Enclosing the natural occupation numbers of difluorine

Difluorine, F₂, has a bond of 1.40 Å along z. Ĥ is the Coulomb Hamiltonian of 12 electrons (6 more are frozen) in 9 orbitals: 2σu² 1πu⁴ 3σg² 1πg⁴ of Hartree–Fock (RHF) in cc-pVTZ, and the span of their 3 most occupied MP2 natural virtuals. Its rounded integrals define a finite-basis problem, not the continuum one. Energies are in mEh, with totals counted from E(RHF) = −198.754 Eh. The Fock levels are 2σu −1494, 1πu −812, 3σg −754, 1πg −662, 3σu 217 and 2πu 1383. Percentages are uncertified weights of vectors in excitations i → a of the RHF determinant (only the largest are listed).

ψ is the lowest of 362 ¹Ag states (in D₂h), and n₁ ≥ … ≥ n₉ are the eigenvalues of its spin-summed one-electron density matrix. Given sharp floors L under its energy and β under the next level, bound them from the energies E and occupations of trial states φ: Ritz vectors in the Hartree–Fock determinant's Krylov spaces. Bounds are rounded outwards. Widths are taken from the printed bounds; other table entries, intermediate steps and diagnostics use unrounded values.

As an exception, sums of occupations come from their rounded bounds. The margin (±) from Weyl's inequality is rounded up.

The second ¹Ag level (79% 1πg² → 3σu²), rounded down, is β = 402. A verified Cholesky factorization of Ĥ − β plus a rank-one term proves that only ψ lies below it (this step needs the whole matrix, and is not timed below). A converged Temple bound gives L ≈ −121.348. By Eckart, the angle between φ and ψ has sin²θ ≤ (E − L)/(β − L). Half of any orbital's occupation is a probability, sin²α, and no measurement separates two states by more than their angle, so α moves by at most θ. By min–max this holds for each n_k.

Krylov 4 lies 3.6780 above L, so θ ≤ arcsin √(3.6780/523.348) ≈ 0.08394. Its n₇ = 0.0714 has α = 0.1901, so ψ's lies between 2 sin²(0.1901 − θ) and 2 sin²(0.1901 + θ), in [0.022, 0.147]. Its n₆ = 1.9339 has α = 1.3879, so ψ's lies between 2 sin²(1.3879 − θ) and 2 sin²(1.3879 + θ), in [1.860, 1.981]. Weyl's inequality with the trace distance gives only n₇ = 0.0714 ± 0.168, which does not even prove it positive. The last column divides by the uncertified true n₇ = 0.0910.
φ | dimension | ms to find φ | E − L | θ ≤ | true θ (uncertified) | n₆ of φ | of ψ | n₇ of φ | of ψ | width/n₇
RHF | 1 | <0.1 | 121 | 0.503 | 0.24 | 2 | [1.536, 2] | 0 | [0, 0.464] | 5.1
Krylov 2 | 2 | 0.4 | 23.7 | 0.215 | 0.13 | 1.9740 | [1.791, 2] | 0.0284 | [0, 0.215] | 2.4
Krylov 4 | 4 | 0.7 | 3.68 | 0.0840 | 0.049 | 1.9339 | [1.860, 1.981] | 0.0714 | [0.022, 0.147] | 1.4
Krylov 6 | 6 | 0.8 | 0.389 | 0.0273 | 0.015 | 1.9171 | [1.893, 1.938] | 0.0883 | [0.067, 0.113] | 0.51
Krylov 8 | 8 | 1 | 0.0335 | 0.00800 | 0.0060 | 1.9146 | [1.908, 1.921] | 0.0906 | [0.084, 0.098] | 0.15
Krylov 12 | 12 | 1 | 0.00205 | 0.00199 | 0.0015 | 1.9144 | [1.9127, 1.9160] | 0.0910 | [0.0893, 0.0927] | 0.037

With Krylov 12's θ ≤ 0.00199:
occupation | φ's natural orbital | in φ | α | in ψ
n₁ | 100% 2σu | 1.9982 | 1.5405 | [1.99792, 1.99841]
n₂, n₃ | 100% 1πu | 1.9971 | 1.5327 | [1.99678, 1.99740]
n₄, n₅ | 100% 1πg | 1.9896 | 1.4985 | [1.9889, 1.9902]
n₆ | 100% 3σg | 1.9144 | 1.3624 | [1.9127, 1.9160]
n₇ | 100% 3σu | 0.0910 | 0.2150 | [0.0893, 0.0927]
n₈, n₉ | 100% 2πu | 0.0116 | 0.0761 | [0.0109, 0.0122]

The weak occupations, from n₇ on, add up to [0.1111, 0.1171], while 12 less the others gives [0.1103, 0.1181]. Between 0.02 and 1.98, a common rule for choosing active orbitals, lie n₆ to n₇, and provably no others. Lowering L by 0.1 would widen n₇ to [0.079, 0.104], by 1 to [0.058, 0.131] and by 10 to [0.012, 0.239].

Varying F–F, with new orbitals, Krylov 12 gives:
F–F | E − L | β − L | θ ≤ | n₆ of φ | of ψ | n₇ of φ | of ψ
1.20 Å | 0.000139 | 948 | 0.000384 | 1.9636 (3σg) | [1.96337, 1.96379] | 0.0405 (3σu) | [0.04033, 0.04077]
1.40 Å | 0.00205 | 523 | 0.00199 | 1.9144 (3σg) | [1.9127, 1.9160] | 0.0910 (3σu) | [0.0893, 0.0927]
1.60 Å | 0.0100 | 289 | 0.00589 | 1.8272 (3σg) | [1.820, 1.834] | 0.1784 (3σu) | [0.171, 0.186]
1.90 Å | 0.0320 | 118 | 0.0165 | 1.6265 (3σg) | [1.600, 1.652] | 0.3774 (3σu) | [0.351, 0.404]
2.20 Å | 0.0403 | 52 | 0.0278 | 1.4119 (3σg) | [1.360, 1.462] | 0.5901 (3σu) | [0.540, 0.642]

So n₇ rises at each step from 1.20 Å to 2.20 Å.